The order of the low levels of BeHe⁴⁺ at R = 1.25 bohr

Two electrons move in the continuum around fixed nuclei: Be and He are a distance R apart, where R = 1.25. In atomic units Ĥ = h₁ + h₂ + 1/r₁₂, with h = −∇²/2 − 4/r_Be − 2/r_He. Energies omit the nuclear repulsion, 8/1.25 = 6.4. The point group is C∞v, of whose rotations about the z axis only multiples of 45° are used to sort the states. Levels are numbered 1¹Σ⁺, 2¹Σ⁺, … in each sector. How much of their order can be proved?

Bounds are rounded outwards (lower ones down, upper ones up). Gaps come from the printed numbers.

The states of h below −0.87 are counted by the eigenvalues above 1 of its Birman–Schwinger kernel. Expanding that in 1300 Sturmians, with a bound on the rest, shows that eigenvalue number 31 is at most 0.97, so there are only 30: 10×σ + 6×π + 3×δ + φ. Gaussian orbitals |i⟩ approximate those, and 7×σ + 4×π + δ more allow for correlation. Bounds on their residuals prove h ≥ Σ eᵢ|i⟩⟨i| − 0.87(1 − P), where P projects on all 47. These are the main ones used below, with their radius about the centre of charge, their mean inverse distance from each kind of centre (which shows where they sit) and their e:

orbital | √⟨r²⟩ | ⟨1/r_Be⟩ | ⟨1/r_He⟩ | e
1σ | 0.586 | 3.98 | 0.82 | −9.621
2σ | 0.990 | 1.02 | 2.15 | −5.060
1π | 1.22 | 1.07 | 0.77 | −3.391
3σ | 1.60 | 1.07 | 0.53 | −3.001
4σ | 1.5 | 0.94 | 1.04 | −2.464
5σ | 2.3 | 0.55 | 0.74 | −2.060
2π | 1.9 | 0.66 | 0.71 | −2.050
1δ | 2.1 | 0.57 | 0.52 | −1.797
3π | 2.7 | 0.53 | 0.43 | −1.656
6σ | 3.2 | 0.52 | 0.33 | −1.497

Without repulsion a configuration has its bare energy, the sum of its e. A state with an electron outside P is only known to lie above −9.621 − 0.87 = −10.491, a ceiling on every bound from these orbitals. Bazley's projection restores part of the repulsion: by Cauchy–Schwarz, 1/r₁₂ is at least the operator that is (Q r₁₂ Q)⁻¹ on a set Q of configurations and 0 elsewhere, so that replacement lowers every level. Here Q holds all 2209 products, and the true Ĥ in the same space gives upper bounds (25 s). Each gap is relative to the level's distance below the one-electron ion at −9.620.

level | leading configuration (uncertified) | its bare energy | lower | upper | gap
1¹Σ⁺ | (1σ)² 97% | −9.621 − 9.621 = −19.242 | −17.062 | −16.912 | 2.1%
1³Σ⁺ | 1σ 2σ 99% | −9.621 − 5.060 = −14.681 | −13.836 | −13.828 | 0.19%
2¹Σ⁺ | 1σ 2σ 97% | −9.621 − 5.060 = −14.681 | −13.716 | −13.684 | 0.79%
1³Π | 1σ 1π 96% | −9.621 − 3.391 = −13.012 | −12.114 | −12.105 | 0.36%
1¹Π | 1σ 1π 93% | −9.621 − 3.391 = −13.012 | −12.034 | −12.011 | 0.96%
2³Σ⁺ | 1σ 3σ 96% | −9.621 − 3.001 = −12.622 | −11.830 | −11.822 | 0.36%
3¹Σ⁺ | 1σ 3σ 90% | −9.621 − 3.001 = −12.622 | −11.733 | −11.707 | 1.2%
3³Σ⁺ | 1σ 4σ 89% | −9.621 − 2.464 = −12.085 | −11.337 | −11.321 | 0.94%
4¹Σ⁺ | 1σ 4σ 89% | −9.621 − 2.464 = −12.085 | −11.268 | −11.236 | 2.0%
4³Σ⁺ | 1σ 5σ 92% | −9.621 − 2.060 = −11.681 | −11.193 | −11.182 | 0.70%
5¹Σ⁺ | 1σ 5σ 93% | −9.621 − 2.060 = −11.681 | −11.177 | −11.162 | 0.97%
2³Π | 1σ 2π 94% | −9.621 − 2.050 = −11.671 | −11.079 | −11.065 | 0.97%
2¹Π | 1σ 2π 91% | −9.621 − 2.050 = −11.671 | −11.062 | −11.043 | 1.3%
1³Δ | 1σ 1δ 94% | −9.621 − 1.797 = −11.418 | −10.901 | −10.888 | 1.0%
1¹Δ | 1σ 1δ 94% | −9.621 − 1.797 = −11.418 | −10.900 | −10.886 | 1.1%
3³Π | 1σ 3π 92% | −9.621 − 1.656 = −11.277 | −10.815 | −10.806 | 0.76%
3¹Π | 1σ 3π 86% | −9.621 − 1.656 = −11.277 | −10.795 | −10.781 | 1.2%
5³Σ⁺ | 1σ 6σ 90% | −9.621 − 1.497 = −11.118 | −10.702 | −10.693 | 0.84%

The same calculation puts every other level at −10.675 or above, so exactly 5·1 + 4·2 + 5·3 + 4·6 = 52 states lie lower, counting each level's spin and spatial degeneracy. The proved order is 1¹Σ⁺ < 1³Σ⁺ < 2¹Σ⁺ < 1³Π < 1¹Π < 2³Σ⁺ < 3¹Σ⁺ < 3³Σ⁺ < 4¹Σ⁺ < 4³Σ⁺ < 5¹Σ⁺ < 2³Π < 2¹Π < {1³Δ, 1¹Δ} < 3³Π < 3¹Π < 5³Σ⁺, with overlapping enclosures in braces.

Separate Temple–Lehmann bounds with correlated Gaussians, listed only where they beat Bazley's and at least halve the gap, narrow 1¹Σ⁺ to [−16.920168, −16.9201368], 1³Σ⁺ to [−13.8288174, −13.8287639], 2¹Σ⁺ to [−13.68706, −13.68691], 1³Π to [−12.106333, −12.106023] and 1¹Π to [−12.013484, −12.013051].

Where one configuration makes up at least half of both a triplet and a singlet of the same symmetry, the best of these enclosures test Hund's rule. The means are those of the pure configuration in each spin:

configuration | levels | ⟨r₁₂⟩ | ⟨1/r₁₂⟩ | singlet − triplet | lower level
1σ 2σ | 1³Σ⁺, 2¹Σ⁺ | 1.30, 1.24 | 0.873, 1.04 | [0.1417039, 0.1419074] | triplet
1σ 1π | 1³Π, 1¹Π | 1.24, 1.16 | 0.963, 1.12 | [0.092539, 0.093282] | triplet
1σ 3σ | 2³Σ⁺, 3¹Σ⁺ | 1.40, 1.36 | 0.851, 1.03 | [0.089, 0.123] | triplet
1σ 4σ | 3³Σ⁺, 4¹Σ⁺ | 1.54, 1.50 | 0.813, 0.940 | [0.053, 0.101] | triplet
1σ 5σ | 4³Σ⁺, 5¹Σ⁺ | 2.33, 2.33 | 0.509, 0.539 | [0.005, 0.031] | triplet
1σ 2π | 2³Π, 2¹Π | 1.89, 1.88 | 0.637, 0.669 | [0.003, 0.036] | triplet
1σ 1δ | 1³Δ, 1¹Δ | 2.05, 2.05 | 0.566, 0.571 | [−0.012, 0.015] | undecided
1σ 3π | 3³Π, 3¹Π | 2.52, 2.51 | 0.501, 0.539 | [0.011, 0.034] | triplet